⁹⁶Pd in the f5/2–p3/2–p1/2–g9/2 shell model with a contact force, spin 0

⁹⁶Pd is modelled as 18 protons outside an inert ⁷⁸Ni core, in the finite basis of the orbits 0f5/2, 1p3/2, 1p1/2 and 0g9/2 at ε = 0, 1.1, 2.5 and 4 MeV. They interact only through the contact force −C b³ δ(r₁ − r₂), for oscillator orbitals of length b, with C = 80 MeV. Bound E, the lowest of the 28 levels with spin I = 0 and either parity.

Bounds are rounded outwards (lower ones down, upper ones up). Gaps come from the printed numbers.

Some diagonal elements of the interaction V, in MeV:
p3/2–p3/2, J = 0, 2: −2.88, −0.58
p3/2–p1/2, J = 1, 2: 0, −1.15
p3/2–g9/2, J = 3…6: −0.97, 0, −0.31, 0
p1/2–p1/2, J = 0: −1.44
p1/2–g9/2, J = 4, 5: 0, −0.46
g9/2–g9/2, J = 0, 2, 4, 6, 8: −3.83, −0.93, −0.48, −0.29, −0.15
Between J = 0 pairs in f5/2, p3/2, p1/2, g9/2, V ≈ [−2.92, −1.34, −0.95, −3.14; −1.34, −2.88, −2.04, −1.61; −0.95, −2.04, −1.44, −1.14; −3.14, −1.61, −1.14, −3.83].

Average over all determinants of (f5/2)⁶ (p3/2)⁴ (p1/2)² (g9/2)⁶. Pair counts times means of the unrounded V are 15·(−0.584) for f5/2–f5/2, 24·(−0.274) for f5/2–p3/2, 12·(−0.274) for f5/2–p1/2, 36·(−0.405) for f5/2–g9/2, 6·(−0.960) for p3/2–p3/2, 8·(−0.720) for p3/2–p1/2, 24·(−0.255) for p3/2–g9/2, 1·(−1.441) for p1/2–p1/2, 12·(−0.255) for p1/2–g9/2 and 15·(−0.425) for g9/2–g9/2. With Σε = 33.4, this centroid, taken without regard to spin, is −28.32.

H is the sum over 153 pairs of V + (ε₁ + ε₂)/17, whose lowest eigenvalues are at least −7.992 (J = 0⁺), −2.450 (J = 2⁺), −2.440 (J = 0⁺), −1.057 (J = 2⁺), −1.000 (J = 4⁺), −0.956 (J = 7⁻), −0.820 (J = 3⁻), −0.798 (J = 5⁻), −0.193 (J = 2⁺) and −0.152 (J = 4⁺). So E ≥ 153·(−7.992) ≥ −1222.78. By Yang's bound one pair state holds at most 18·6/(2·22) = 27/11 pairs, so filling the multiplets gives E ≥ (27/11)·(−7.992) + (135/11)·(−2.450) + (27/11)·(−2.440) + (135/11)·(−1.057) + (243/11)·(−1.000) + (405/11)·(−0.956) + (189/11)·(−0.820) + 27·(−0.798) + (135/11)·(−0.193) + (90/11)·(−0.152) ≥ −165.19.

Minimizing ⟨H⟩ over two-body density matrices that obey necessary conditions gives a lower bound. Coupled to good angular momentum, the matrix has 65 entries, with ⟨I²⟩ = 0. D, Q and G require ⟨O†O⟩ ≥ 0 for O = aa, a†a† and a†a, and T1 and T2 require ⟨O†O + OO†⟩ ≥ 0 for a†a†a† and a†a†a, in blocks labelled by the rank and parity of O. Where a row's optimum clearly violates a block not yet imposed, one is named.
conditions | blocks, largest size | E ≥ | gap | violated eigenvalue | time
D | 13, 6 | −774.230 | 9021% | G(1⁺): −25 | 30 ms
DQ | 26, 6 | −54.012 | 214% | G(1⁺): −0.55 | 40 ms
DG | 29, 9 | −37.305 | 9.9% | Q(0⁺): −0.41 | 80 ms
DQG | 42, 9 | −36.579 | 0.99% | T2(3/2⁺): −0.038 | 0.1 s
+T1 | 63, 16 | −36.579 | 0.99% | T2(3/2⁺): −0.038 | 0.2 s
+T2 | 88, 50 | −36.504 | 0.073% | – | 2 s
From above, seniority 0 (9 states, 7 ms) gives −36.492 and diagonalization in the better parity sector (365 states, 0.1 s) gives −36.498. So −36.504 ≤ E ≤ −36.498 MeV, with the lower bound from the +T2 row, whose own certificate isn't printed. Gaps to that upper bound are shares of 8.178 MeV, the trial state's gain below the centroid.

In the trial state, the DQG certificate's squares make up its gap of 0.081 MeV (Q 82%, G 18%). Of its 16 G blocks, these matter most. Listed, from unrounded values, are the lowest eigenvalue at the DQ optimum, the MeV lost if the block is dropped, its squares' value in the trial state, and the main transitions in its leading square (where that is well determined).
block | eigenvalue | loss | value | transitions
(1⁺) | −0.55 | 0.69 | <0.001 | –
(3⁺) | −0.37 | 0.050 | 0.001 | 38% f5/2→f5/2, 38% g9/2→g9/2, 9% p3/2→p3/2
(2⁻) | −0.15 | 0.0093 | 0.003 | 86% g9/2→f5/2, 14% f5/2→g9/2

The orbits' occupations (uncertified), and the number of pairs in the fullest J = 0 state:
optimum | f5/2 | p3/2 | p1/2 | g9/2 | pairs
DQ | 5.39 | 3.26 | 1.45 | 7.90 | 4.94
DQG | 5.68 | 3.78 | 1.82 | 6.72 | 2.20
+T1 | 5.68 | 3.78 | 1.82 | 6.72 | 2.20
+T2 | 5.68 | 3.78 | 1.81 | 6.73 | 2.20
seniority 0 | 5.68 | 3.77 | 1.81 | 6.73 | 2.21
diagonalization | 5.68 | 3.78 | 1.81 | 6.73 | 2.20

The lowest level of each of these spins, with the same H, has these two lower bounds and upper bound:
I | DQG | +T2 | E ≤
0 | −36.58 | −36.51 | −36.49
2 | −36.42 | −36.22 | −32.01
4 | −36.01 | −35.46 | −31.39
6 | −35.36 | −34.19 | −31.15
8 | −34.29 | −32.42 | −31.02
10 | −32.33 | −30.13 | −27.81
Above the I = 0 level, I = 2 lies at 0.27 to 4.50, I = 4 lies at 1.03 to 5.12 and I = 6 lies at 2.30 to 5.36 MeV, and I = 8 and 10 lie above it too.